Contact forces on a line: energy bounds for AAB, AAC and AABC with masses 1 : 2 : 3

Particles on a continuous line, at zero total momentum, have H = Σpᵢ²/2mᵢ − Σgᵢⱼ δ(xᵢ − xⱼ), with ħ = 1, masses m_A = 1, m_B = 2 and m_C = 3, and couplings g_AA = 1, g_AB = 3, g_AC = 1 and g_BC = 0. Like particles are bosons. Bound the bottom E of the spectrum of AAB, AAC and AABC, and test its stability.

Bounds given as decimals are rounded outwards (lower ones down, upper ones up), and decimal values of ε down. Percentages come from the printed numbers.

Pairs. If the kinetic energy is shared out as Σaᵢⱼpᵢⱼ², with pᵢⱼ conjugate to xᵢ − xⱼ, each attractive pair contributes at least −g²/4a. With μ the reduced mass, the naive a = 1/[2μ(N − 1)], for N particles, drops the pairs' overall motion, and Hall and Post's a = (mᵢ + mⱼ)/(2μΣm) does not. Their optimized version also mixes spectators' momenta into each pᵢⱼ (particles are numbered alphabetically). Percentages are gaps to the best upper bound, relative to its size.
For AAB, the attractive pairs AA and AB get a = (1/2, 3/8) and E ≥ −1/2 + 2 × (−6) = −25/2 (69%), or a = (1/2, 9/16) and E ≥ −1/2 + 2 × (−4) = −17/2 (15%). With p₁₂ = (p₁ − p₂)/2 and p₁₃ = (p₁ − p₃)/2 − (1/4)p₂, the shares can be a = (0.2800, 0.6400), rounded down, and E ≥ −7.925 (7.4%).
For AAC, the attractive pairs AA and AC get a = (1/2, 1/3) and E ≥ −1/2 + 2 × (−3/4) = −2 (50%), or a = (2/5, 8/15) and E ≥ −5/8 + 2 × (−15/32) = −25/16 (17%). With p₁₂ = (p₁ − p₂)/2 and p₁₃ = (p₁ − p₃)/2 − (2/11)p₂, the shares can be a = (0.5541, 0.4795), rounded down, and E ≥ −1.494 (12%).
For AABC, the attractive pairs AA, AB and AC get a = (1/3, 1/4, 2/9) and E ≥ −3/4 + 2 × (−9) + 2 × (−9/8) = −21 (130%), or a = (2/7, 9/28, 8/21) and E ≥ −7/8 + 2 × (−7) + 2 × (−21/32) = −259/16 (78%). With p₁₂ = (p₁ − p₂)/2, p₁₃ = (p₁ − p₃)/2 − (29/124)p₂ − (7/62)p₄ and p₁₄ = (p₁ − p₄)/2 + (19/220)p₂ + (17/110)p₃, the shares can be a = (0.24901, 0.61071, 0.27225), rounded down, and E ≥ −10.209 (12%).

Orderings. Cut space into the orderings of the particles, and split each contact's g into shares y and y′ for the two orderings that meet there. In one ordering, give the particles numbers u that step up by y from left to right. Completing the squares |∂ᵢΨ + 2mᵢuᵢΨ|², with Σmu shifted to 0, absorbs those shares and leaves the energy ε = −2[Σmu² − (Σmu)²/Σm], so E ≥ min ε. One choice is y = g/2. Another is Barta's, 2mᵢuᵢ = −∂ᵢ ln ψ for ψ = exp(−Σκᵢⱼ|xᵢ − xⱼ|) with κ = μg, and then ε is ψ's local energy. Mirror images are counted together.
For AAB, κ = 1/2 (AA) and 2 (AB).
ordering | ε for y = g/2 | 2mu from ψ | its ε
AAB | −51/8 | −5/2, −3/2, 4 | −33/4
ABA | −9 | −5/2, 0, 5/2 | −25/4
Halving is limited by ABA, where u = (0, 3/2, 3) and E ≥ −2[27/2 − 6²/4] = −9 (22%). Barta's choice is limited by AAB, and gives E ≥ −33/4 (12%).
For AAC, κ = 1/2 (AA) and 3/4 (AC).
ordering | ε for y = g/2 | 2mu from ψ | its ε
AAC | −8/5 | −5/4, −1/4, 3/2 | −19/16
ACA | −1 | −5/4, 0, 5/4 | −25/16
Halving is limited by AAC, where u = (0, 1/2, 1) and E ≥ −2[13/4 − (7/2)²/5] = −8/5 (20%). Barta's choice is limited by ACA, and gives E ≥ −25/16 (17%).
For AABC, κ = 1/2 (AA), 2 (AB), 3/4 (AC) and 0 (BC).
ordering | ε for y = g/2 | 2mu from ψ | its ε
AABC | −9 | −13/4, −9/4, 4, 3/2 | −195/16
AACB | −13/7 | −13/4, −9/4, 3/2, 4 | −195/16
ABAC | −159/7 | −13/4, 0, 7/4, 3/2 | −115/16
ABCA | −33/7 | −13/4, 0, 0, 13/4 | −169/16
ACAB | −87/7 | −13/4, 0, −3/4, 4 | −153/16
BAAC | −108/7 | −4, 3/4, 7/4, 3/2 | −99/16
Halving is limited by ABAC, where u = (0, 3/2, 3, 7/2) and E ≥ −2[201/4 − (33/2)²/7] = −159/7 (149%). Barta's choice is limited by AABC, and gives E ≥ −195/16 (34%).

Best shares. Maximizing min ε, with y + y′ ≥ g at each contact, is a convex problem, whose solution is rounded here. The last column compares its multipliers with the orderings' probabilities in the best one-term trial state shown below, each rounded so that they add up to 1. For AAB:
ordering | y | ε | probability
AAB | 0.5, 1.64 | −7.395 | 0.590 / 0.571
ABA | 1.36, 1.36 | −7.399 | 0.410 / 0.429
So E ≥ −7.399, and with six decimals in y, E ≥ −7.396 (0.24%, 0.05 s).
For AAC:
ordering | y | ε | probability
AAC | 0.5, 0.422 | −1.334 | 0.589 / 0.625
ACA | 0.578, 0.578 | −1.337 | 0.411 / 0.375
So E ≥ −1.337, and with six decimals in y, E ≥ −1.3349 (0.27%, 0.01 s).
For AABC:
ordering | y | ε | probability
AABC | 0.5, 1.77, −0.53 | −9.201 | 0.202 / 0.185
AACB | 0.5, 1.24, 0.53 | −9.201 | 0.104 / 0.088
ABAC | 1.42, 1.23, −0.48 | −9.222 | 0.213 / 0.254
ABCA | 1.56, 0, 1.48 | −9.247 | 0.196 / 0.167
ACAB | 1.34, −0.24, 1.44 | −9.275 | 0.140 / 0.121
BAAC | 1.58, 0.5, −0.34 | −9.282 | 0.145 / 0.185
So E ≥ −9.282, and with six decimals in y, E ≥ −9.236 (1.3%, 0.03 s).

Upper bounds. The state exp(−Σ c × gap between neighbours) is continuous if each rate c depends only on the two groups that the gap separates, and an ordering then has weight Π1/c, as does its mirror image.
For AAB, ψ has c = 5/2 (A|AB) and 4 (B|AA), and the weighted mean of its ε gives E ≤ −265/36. Rates (2.6, 3.9) give −7.372, and a sum of six such terms gives −7.378 (0.2 s).
For AAC, ψ has c = 5/4 (A|AC) and 3/2 (C|AA), and the weighted mean of its ε gives E ≤ −85/64. A sum of six such terms gives −1.3313 (0.06 s).
For AABC, ψ has c = 13/4 (A|ABC), 4 (B|AAC), 3/2 (C|AAB), 11/2 (AA|BC) and 13/4 (AB|AC), and the weighted mean of its ε gives E ≤ −8.833. Rates (3.2, 4.4, 2.1, 5.2, 3.8) give −9.055, and a sum of six such terms gives −9.118 (2.8 s).

Result. The same method bounds the fragments, whose energies are the break-up thresholds. For AAB, −7.396 ≤ E ≤ −7.378. The thresholds obey E(AB) ≥ −3 and E(AA) ≥ −1/4, so AAB is stable by at least 4.3. For AAC, −1.3349 ≤ E ≤ −1.3313. The thresholds obey E(AC) ≥ −3/8 and E(AA) ≥ −1/4, so AAC is stable by at least 0.95. For AABC, −9.236 ≤ E ≤ −9.118. The thresholds obey E(AAB) ≥ −7.396, E(ABC) ≥ −3.648, E(AC) + E(AB) ≥ −3.375 and E(AAC) ≥ −1.335, and the rest are no lower than the last, so AABC is stable by at least 1.7.